Metropolis dynamics of binary sequences without 1010 or 1111

Each site of an infinite chain holds 0 or 1. There may be no string 1010 and no string 1111. All allowed configurations have equal weight. Each site flips at the rate min(1, new weight/old weight). Bound the generator's gap Δ in equilibrium.

All bounds are rounded outwards (lower ones down, upper ones up). The percentage width comes from the printed bounds, as does the percentage after “at least”, which is rounded down.

Minus the generator is H = Σhᵢ, where hᵢ flips site i (the dot), and is a projector times the sum g of its two rates:
context | 0 → 1 | 1 → 0 | g
000·000 000·001 000·011 000·100 000·101 000·110 001·000 001·001 001·011 010·100 010·101 010·110 011·000 011·001 011·011 100·000 and 8 more | 1 | 1 | 2
Elsewhere its value is forced.
The moves connect all fillings of 4 or more sites, so only constants are invariant.

On 2 free sites (in parentheses) between fixed ones, the nonzero blocks of H are
000(00,01,10,11)000 (and 5 more with this spectrum): [[2,−1,−1,0], [−1,2,0,−1], [−1,0,2,−1], [0,−1,−1,2]], eigenvalues 0, 2 (×2), 4
000(00,10)010 (and 22 more with this spectrum): [[1,−1], [−1,1]], eigenvalues 0, 2
000(00,01,11)100 (and 20 more with this spectrum): [[1,−1,0], [−1,2,−1], [0,−1,1]], eigenvalues 0, 1, 3

On 3 free sites, the slowest blocks of H are
000(000,001,011,100,101)100 (and 8 more with this spectrum): [[2,−1,0,−1,0], [−1,3,−1,0,−1], [0,−1,1,0,0], [−1,0,0,2,−1], [0,−1,0,−1,2]], characteristic polynomial x(x − 2)(x³ − 8x² + 18x − 10), eigenvalues 0, 0.830, 2, 2.69, 4.48
000(000,001,010,100,101,110)110 (and 7 more with this spectrum): [[3,−1,−1,−1,0,0], [−1,2,0,0,−1,0], [−1,0,2,0,0,−1], [−1,0,0,3,−1,−1], [0,−1,0,−1,2,0], [0,0,−1,−1,0,2]], eigenvalues 0, 1, 2, 3 (×2), 5
001(000,001,011,100,110)000 (and 2 more with this spectrum): [[2,−1,0,−1,0], [−1,2,−1,0,0], [0,−1,1,0,0], [−1,0,0,2,−1], [0,0,0,−1,1]], characteristic polynomial x(x² − 3x + 1)(x² − 5x + 5), eigenvalues 0, (3 − √5)/2, (5 − √5)/2, (3 + √5)/2, (5 + √5)/2
010(000,001,010,110)110 (and 4 more with this spectrum): [[2,−1,−1,0], [−1,1,0,0], [−1,0,2,−1], [0,0,−1,1]], characteristic polynomial x(x − 2)(x² − 4x + 2), eigenvalues 0, 2 − √2, 2, 2 + √2

The transfer matrix on 000, 001, 010, 011, 100, 101, 110, 111 is [[1,1,0,0,0,0,0,0], [0,0,1,1,0,0,0,0], [0,0,0,0,1,1,0,0], [0,0,0,0,0,0,1,1], [1,1,0,0,0,0,0,0], [0,0,0,1,0,0,0,0], [0,0,0,0,1,1,0,0], [0,0,0,0,0,0,1,0]]. From x⁴(x⁴ − x³ − 2x − 1) = 0 its top eigenvalue is 1.794, with left vector (1, 1, 0.5573, 1, 0.7943, 0.7943, 0.8679, 0.5573) and right (1, 0.7943, 0.7630, 0.6622, 1, 0.3691, 0.7630, 0.4252). Unrounded, these give P(0000) = 0.114, P(0001) = 0.091, P(0010) = 0.087, P(0011) = 0.076, P(0100) = 0.064, P(0101) = 0.024, P(0110) = 0.087, P(0111) = 0.049, P(1000) = 0.091, P(1001) = 0.072, P(1011) = 0.060, P(1100) = 0.099, P(1101) = 0.037, P(1110) = 0.049.

Upper bounds. A test function Σₓe^(ikx)uₓ gives Δ ≤ f/S, its Dirichlet form over its variance, per site. Below, [w] is 1 where the string w occurs and 0 elsewhere. For u = [0] at k = π/2, f sums probability × rate × |change|² over one direction of each move that contributes: 0(1→0) 0.2234 × 1 × 1; 001(1→0)0 0.04868 × 1 × 1; 11(1→0) 0.04868 × 1 × 1. S is the Fourier sum of the covariances at all distances, and both come from unrounded values. The best few distinct bounds from each length of string, with k the best multiple of π/2 or π/3 for each u:
u | mean | covariance at distance 0, 1, … | k | S | f | Δ ≤
[0] | 0.592 | 0.242, 0.0182, −0.0576 | π/2 | 0.423 | 0.321 | 0.759
[10] | 0.223 | 0.173, −0.0499, −0.0499 | π/2 | 0.3065 | 0.2821 | 0.921
[11] | 0.185 | 0.151, 0.0146, −0.0341 | π/2 | 0.255 | 0.233 | 0.914
[011] | 0.136 | 0.118, −0.0185, −0.0185 | π/2 | 0.175 | 0.233 | 1.34
[100] | 0.163 | 0.137, −0.0266, −0.0266 | π/2 | 0.2057 | 0.2925 | 1.43
[1011] | 0.0602 | 0.0566, −0.00363, −0.00363, 0.00680 | 2π/3 | 0.0762 | 0.110 | 1.45
Optimizing u on 4, 5, 6, 7, 9 sites (6, 11, 20, 36, 115 parameters, 0.2 s) gives Δ ≤ 0.531, 0.507, 0.500, 0.496, 0.495 at k = 13π/24.

Lower bounds. Let εₘ be the least nonzero level of m consecutive terms with the worst fixed boundary. Terms more than 3 apart commute, so their products are ≥ 0, and ‖h‖ ≤ 2. Squaring the block and adding its translates, as Knabe did, then gives Δ ≥ (mεₘ − 3² × 2)/(m − 3), which no length below makes positive. More flexibly, a semidefinite program makes Σᵢⱼhᵢhⱼ/(m − |i − j|) − γΣhᵢ/m + Y⊗1 − 1⊗Y ≥ 0 on the block, where Y acts on the excited states of m − 1 terms, within each class of strings that they connect. Over all translates Y cancels and only distant products are missing, so H² ≥ γH and Δ ≥ γ.
m | largest matrix | εₘ ≥ | that boundary | unknowns in Y | γ | seconds
4 | 12 | 0.3456 | 001…110 | 484 | 0.129 | 0.5
5 | 22 | 0.3467 | 001…100 | 1715 | 0.381 | 2
6 | 40 | 0.4188 | 001…000 | 5844 | 0.457 | 33
7 | 71 | 0.4164 | 001…000 | – | not run | 0.07
8 | 127 | 0.4064 | 001…110 | – | not run | 0.2
9 | 229 | 0.4071 | 001…100 | – | not run | 0.7

What mattered at m = 5. Each version of that inequality is limited by a worst block state (uncertified), whose products at distance 0, 1, … add up to about the best γ, in units of its energy. With Y = 0 it has 31, 22, 41, 5, 1% of its energy on successive terms (averaged over degenerate states), whereas Y forces equal shares.
version | % of its energy in the leading contexts | products by distance | γ
Y = 0 | 001·000: 25, 100·011: 23, 100·001: 19, 010·101: 6, the rest: 27 | 2.000, −1.277, −1.068, 0.065, 0.002 | none
no products beyond distance 3 | 001·000: 10, 011·000: 9, 011·011: 8, 100·000: 8, the rest: 65 | 2.000, −0.853, −0.326, −0.636 | 0.185
full | 100·011: 13, 001·000: 10, 011·000: 9, 000·110: 7, the rest: 61 | 2.000, −0.814, −0.326, −0.540, 0.060 | 0.381

So 0.457 ≤ Δ ≤ 0.495, a width of 7.7% of the upper bound. The level ε₉ ≤ 0.4072, with 20, 28, 28, 6, 8, 2, 6, 2, <1% of its energy on successive terms (averaged over its degenerate states), lies at least 10% below Δ: the ends put it inside the bulk gap.